Cutting a C₁₂H₁₀ non-Kekulé diradical with one square and one heptagon into fragments: lower bounds in the extended Hubbard model

The molecule is C₁₂H₁₀, with the SMILES [CH2]C1=CC=CC(=C)C2=C1C=C2[CH2]. Its 12 carbons, numbered in that order, have one π orbital each, and the 13 bonds are 1–2–…–7, 8–9–10–11–12, 2–9, 6–8 and 8–11. The Hamiltonian is H = −t Σ hᵢⱼ + U Σ nᵢ↑nᵢ↓ + V Σ (nᵢ − 1)(nⱼ − 1), where hᵢⱼ = Σσ (c†ᵢσ cⱼσ + h.c.) hops along a bond. Here t = 1, U = 4 and V = 1.5 on the bonds, so energies are in units of t.

We bound E₀, the lowest energy of this finite lattice model with 12 π electrons, using interacting pieces of at most seven atoms.

Bounds are rounded outwards (lower ones down, upper ones up). Gaps and percentages come from the printed numbers.

From above, the best determinant found, with Sᶻ = 1, gives −7.539 and a Lanczos vector of spin 1 over 853,776 determinants gives E₀ ≤ −8.682, with a hopping energy of −12.8. For a lower bound, put xᵢ = nᵢ − 1 and qᵢ = xᵢ²/2. Since Σxᵢ = 0, the on-site terms equal 4Σqᵢ, and any multiple μΣxᵢ can be subtracted. If H is cut into pieces, E₀ is at least the sum of their lowest eigenvalues, each taken over all electron numbers N and spins S (Anderson's bound).

Start with the stars (an atom and its neighbours). A piece that lies inside a larger one is dropped. Each term is shared equally among those of the nine pieces that contain it. Here μ = 0. Like pieces share a row.

piece | how many | N, S | energy ≥
−h₁₂ − (1/2)(h₂₃ + h₂₉) + 4q₁ + (4/3)(q₂ + q₃) + q₉ + (3/2)x₁x₂ + (3/4)(x₂x₃ + x₂x₉) | 3 | 4, 1 | −1.8513
−(1/2)(h₂₃ + h₃₄) + (4/3)(q₂ + q₃ + q₄) + (3/4)(x₂x₃ + x₃x₄) | 3 | 3, 1/2 | −1.0521
−(1/2)(h₂₉ + h₈₉ + h₉,₁₀) + (4/3)(q₂ + q₁₀) + q₈ + q₉ + (3/4)(x₂x₉ + x₈x₉ + x₉x₁₀) | 2 | 4, 1 | −1.4255
−(1/2)(h₉,₁₀ + h₁₀,₁₁) + q₉ + (4/3)(q₁₀ + q₁₁) + (3/4)(x₉x₁₀ + x₁₀x₁₁) | 1 | 3, 1/2 | −1.0959

So E₀ ≥ −3×1.8513 − 3×1.0521 − 2×1.4255 − 1.0959 = −12.6571. The pieces' ground states disagree: ⟨h₂₃⟩ is 0.73 in {1, 2, 3, 9} but 1.34 in {2, 3, 4} (the trial state has 0.84), and ⟨q₈⟩ is 0.058 in {5, 6, 7, 8} but 0.235 in {6, 8, 9, 11} (the trial state has 0.138). Moving a little of a term to the piece where it contributes the higher energy raises the sum.

The next table tunes the shares, then adds a free-electron piece that spans the whole graph (its minimum is −Σ|one-electron levels|), and then lets overlapping pieces trade terms Sᵢ·Sⱼ, xᵢxⱼ and longer hops that cancel in the sum. Each entry has its own tuned μ. A linking piece is a bond that those rings miss, with its neighbours if that makes at most six.

pieces | how many | atoms in each | equal | tuned | free piece | trades | gap/hopping energy | seconds
bonds | 13 | 2 | −24.05 | −23.85 | −13.86 | −13.86 | 40% | 3.5
stars | 9 | 3–4 | −12.66 | −10.63 | −10.47 | −10.36 | 13% | 5.3
connected triples | 19 | 3 | −14.87 | −13.29 | −11.79 | −11.66 | 23% | 9.2
squares and heptagons with linking pieces | 5 | 4–7 | −11.72 | −10.02 | −10.01 | −9.86 | 9.2% | 130
connected sets of four | 28 | 4 | −14.87 | −10.20 | −10.19 | −9.93 | 9.8% | 51
bonds with all their neighbours | 8 | 4–6 | −12.32 | −9.77 | −9.77 | −9.36 | 5.3% | 57

For the bonds with all their neighbours, the three steps remove 70%, 0% and 11% of the equal shares' gap. The bonds with all their neighbours end above the squares and heptagons with linking pieces, although the latter have up to seven atoms.

Here is a whole certificate on the bonds with all their neighbours, with the shares from the column “tuned” rounded. Here μ = 0. A piece's slack is its mean in the trial state less its bound.

piece | copies | N, S | energy ≥ | slack
−0.31h₁₂ − 0.37h₂₃ − 0.19h₂₉ − 0.09h₃₄ + 1.18q₁ + 1.19q₂ + 1.21q₃ + 0.22q₄ − 0.07q₉ + 0.46x₁x₂ + 0.41x₂x₃ + 0.2x₂x₉ + 0.36x₃x₄ | 1 | 5, 1/2 | −0.737 | 0.087
−0.69h₁₂ − 0.54h₂₃ − 0.79h₂₉ − 0.29h₈₉ − 0.32h₉,₁₀ + 2.82q₁ + 2.88q₂ + 0.13q₃ + 0.15q₈ + 3.22q₉ + 0.45q₁₀ + 1.04x₁x₂ + 0.41x₂x₃ + 1.24x₂x₉ + 0.67x₈x₉ + 0.74x₉x₁₀ | 1 | 6, 0 | −1.916 | 0.283
−0.09h₂₃ − 0.84h₃₄ − 0.73h₄₅ − 0.08q₂ + 2.59q₃ + 3.38q₄ + 0.94q₅ + 0.68x₂x₃ + 1.1x₃x₄ + 0.71x₄x₅ | 1 | 3, 1/2 or 5, 1/2 | −1.478 | 0.204
−0.02(h₂₉ + h₁₀,₁₁) − 0.01h₆₈ − 0.06(h₈₉ + h₉,₁₀) − 0.03h₈,₁₁ + 0.01q₂ − 0.01q₆ + 0.17(q₈ + q₁₀) + 0.27q₉ + 0.02q₁₁ + 0.06x₂x₉ + 0.03x₆x₈ + 0.07(x₈x₉ + x₉x₁₀) + 0.01x₈x₁₁ + 0.02x₁₀x₁₁ | 1 | 5, 1/2 or 7, 1/2 | −0.134 | 0.024
−0.07h₃₄ − 0.08h₄₅ − 0.01h₅₆ + 0.07q₃ + 0.32q₄ + 0.25q₅ + 0.04x₃x₄ + 0.13x₄x₅ + 0.07x₅x₆ | 1 | 4, 0 | −0.146 | 0.022
−0.19h₄₅ − 0.99(h₅₆ + h₆₇) − 0.79h₆₈ + 0.08q₄ + 2.81q₅ + 4.14q₆ + 3.98q₇ + 0.42q₈ + 0.66x₄x₅ + 1.42x₅x₆ + 1.49x₆x₇ + 0.77x₆x₈ | 1 | 5, 1/2 | −2.240 | 0.260
−0.01(h₆₇ + h₆₈) + 0.02(q₆ + q₇) + 0.01q₈ + 0.01(x₅x₆ + x₆x₇ + x₆x₈) | 1 | 3, 1/2 or 5, 1/2 | −0.025 | 0.007
−0.19h₆₈ − 0.65h₈₉ − 0.97h₈,₁₁ − 0.62h₉,₁₀ − 0.98h₁₀,₁₁ − h₁₁,₁₂ − 0.15q₆ + 3.25q₈ + 0.58q₉ + 3.38q₁₀ + 3.98q₁₁ + 4q₁₂ + 0.69(x₆x₈ + x₉x₁₀) + 0.76x₈x₉ + 1.49x₈x₁₁ + 1.48x₁₀x₁₁ + 1.5x₁₁x₁₂ | 1 | 5, 1/2 or 7, 1/2 | −3.106 | 0.212

So E₀ ≥ −0.737 − 1.916 − 1.478 − 0.134 − 0.146 − 2.240 − 0.025 − 3.106 = −9.782. The slacks add up to 1.099, which is this certificate's gap up to rounding, and 26% of that lies in the piece on {1, 2, 3, 8, 9, 10}. The best entry in the table of all the cuts gives −9.36 ≤ E₀ ≤ −8.682.